A particle in a polyiamond of 28 triangles

·· ·· ·· ·· ▲A ·· ▲B ·· ·· ··
·· ·· ·· ·· ▼C ▲D ▼E ▲F ·· ··
▲G ▼H ▲I ▼J ▲K ▼L ▲M ▼N ▲O ··
·· ·· ▼P ▲Q ▼R ▲S ▼T ▲U ▼V ▲W
·· ·· ▲X ▼Y ·· ▼Z ·· ·· ▲a ▼b

These equilateral triangles of side 1 are joined along their common edges. Bound the lowest eigenvalue λ₁ of the continuum −∇² with hard walls. Then enclose the next levels.

Bounds are rounded outwards (lower ones down, upper ones up), and the tabulated levels μ are rounded down. Gaps and ratios come from the printed bounds.

The area is 7√3, so Faber–Krahn gives λ₁ ≥ 1.498. Along the three lattice directions, chord lengths ℓ are at most (5, 5, 4) in L; (5, 5, 3) in K; (5, 4, 3) in M, N, Q and R. Each chord costs at least π²/ℓ², |∇ψ|² is 2/3 of the three squared derivatives' sum, and no triangle, listed or not, has a smaller Σ1/ℓ² than the first, so λ₁ ≥ (2π²/3)(1/25 + 1/25 + 1/16) ≥ 0.9376.

Crouzeix–Raviart functions are linear on each triangle and match only at edge midpoints. Their lowest level μ obeys μu = 16u − 4s, where s sums u over the other edges of an edge's two triangles. By Collatz–Wielandt, the largest s/u for any positive u on the 31 inner edges bounds μ from below:

edge | u | s | s/u ≤
AC | 10 | 34 | 3.400
BE | 20 | 42 + 28 = 70 | 3.500
CD | 34 | 10 + 42 + 65 = 117 | 3.442
DE | 42 | 20 + 34 + 65 + 28 = 147 | 3.500
DL | 65 | 34 + 42 + 73 + 77 = 226 | 3.477
EF | 28 | 20 + 42 + 36 = 98 | 3.500
FN | 36 | 28 + 62 + 34 = 124 | 3.445
GH | 4 | 13 | 3.250
HI | 13 | 4 + 22 + 18 = 44 | 3.385
IJ | 22 | 13 + 18 + 46 = 77 | 3.500
IP | 18 | 13 + 22 + 27 = 62 | 3.445
JK | 46 | 22 + 73 + 66 = 161 | 3.500
KL | 73 | 65 + 46 + 66 + 77 = 254 | 3.480
KR | 66 | 46 + 73 + 51 + 60 = 230 | 3.485
LM | 77 | 65 + 73 + 62 + 69 = 269 | 3.494
MN | 62 | 36 + 77 + 69 + 34 = 216 | 3.484
MT | 69 | 77 + 62 + 59 + 43 = 241 | 3.493
NO | 34 | 36 + 62 + 20 = 118 | 3.471
OV | 20 | 34 + 22 + 14 = 70 | 3.500
PQ | 27 | 18 + 51 + 25 = 94 | 3.482
QR | 51 | 66 + 27 + 25 + 60 = 178 | 3.491
QY | 25 | 27 + 51 + 8 = 86 | 3.440
RS | 60 | 66 + 51 + 59 + 34 = 210 | 3.500
ST | 59 | 69 + 60 + 34 + 43 = 206 | 3.492
SZ | 34 | 60 + 59 = 119 | 3.500
TU | 43 | 69 + 59 + 22 = 150 | 3.489
UV | 22 | 20 + 43 + 14 = 77 | 3.500
VW | 14 | 20 + 22 + 5 = 47 | 3.358
Wb | 5 | 14 + 2 = 16 | 3.200
XY | 8 | 25 | 3.125
ab | 2 | 5 | 2.500

So μ ≥ 16 − 4×7/2 = 2, from BE, DE, EF, IJ, JK, OV, RS, SZ and UV. Liu's bound 1/λ₁ ≤ 1/μ + (0.1893h)² allows for what such functions miss on triangles of side h. With h = 1 it gives λ₁ ≥ 1.866. From above, take a continuous piecewise linear ψ with these values on the lattice with h = 1/2, where dots lie on the wall:

                     ·       ·
                   ·   ·   ·   ·
                 ·   1   ·   3   ·
                   ·   5   9   8   ·
     ·   ·   ·   ·   ·  13  16  10   ·
   ·   0   2   5   9  15  20  18  10   ·
 ·   ·   ·   4   9  15  19  19  14   7   ·
           ·   5   9  12  13  11   7   3   ·
             ·   3   ·   5   ·   ·   ·   1   ·
           ·   1   ·   ·   ·       ·   0   ·
         ·   ·   ·       ·       ·   ·   ·

With Σψ² = 3787 and Σψψ′ = 9429 over neighbouring pairs, λ₁ ≤ 32(11361 − 9429)/(11361 + 9429) ≤ 2.974. On finer meshes, the same two methods give:

h | edges | μ | lower | upper | gap/upper | time
1/2 | 146 | 2.4058 | 2.355 | 2.966 | 21% | 10 ms
1/4 | 628 | 2.5437 | 2.529 | 2.751 | 8.1% | 20 ms
1/8 | 2600 | 2.598 | 2.594 | 2.680 | 3.2% | 60 ms
1/16 | 10576 | 2.620 | 2.619 | 2.654 | 1.3% | 0.9 s (also bounding λ₂ to λ₉)

The finest mesh also proves λ₂ ≥ ρ = 4.96. For a normalized trial state u of energy Λ < ρ and a field σ with div σ = −Λu, let η² = ∫|σ − ∇u|². Lehmann–Goerisch gives 1/λ₁ ≤ 1/Λ + ρη²/(Λ²(ρ − Λ)).

degree | triangles | η² | lower | upper Λ | gap/upper | time
2 | 112 | 0.062 | 2.55 | 2.681 | 4.9% | 20 ms
4 | 112 | 0.0161 | 2.612 | 2.647 | 1.3% | 30 ms
2 | 260, graded | 0.0087 | 2.625 | 2.6444 | 0.73% | 20 ms
4 | 408, graded | 7.6×10⁻⁵ | 2.63662 | 2.63679 | 0.0064% | 70 ms

With λ₇ ≥ 12.4 and six trial states of degree 4, the matrix form of the same bound gives:

level | Liu, h = 1/16 | lower | upper | upper over λ₁'s
2 | 4.964 | 4.98414 | 4.98441 | 1.89
3 | 6.643 | 6.68745 | 6.68826 | 2.54
4 | 8.300 | 8.32811 | 8.32847 | 3.16
5 | 11.00 | 11.0885 | 11.0951 | 4.21
6 | 11.35 | 11.448 | 11.460 | 4.35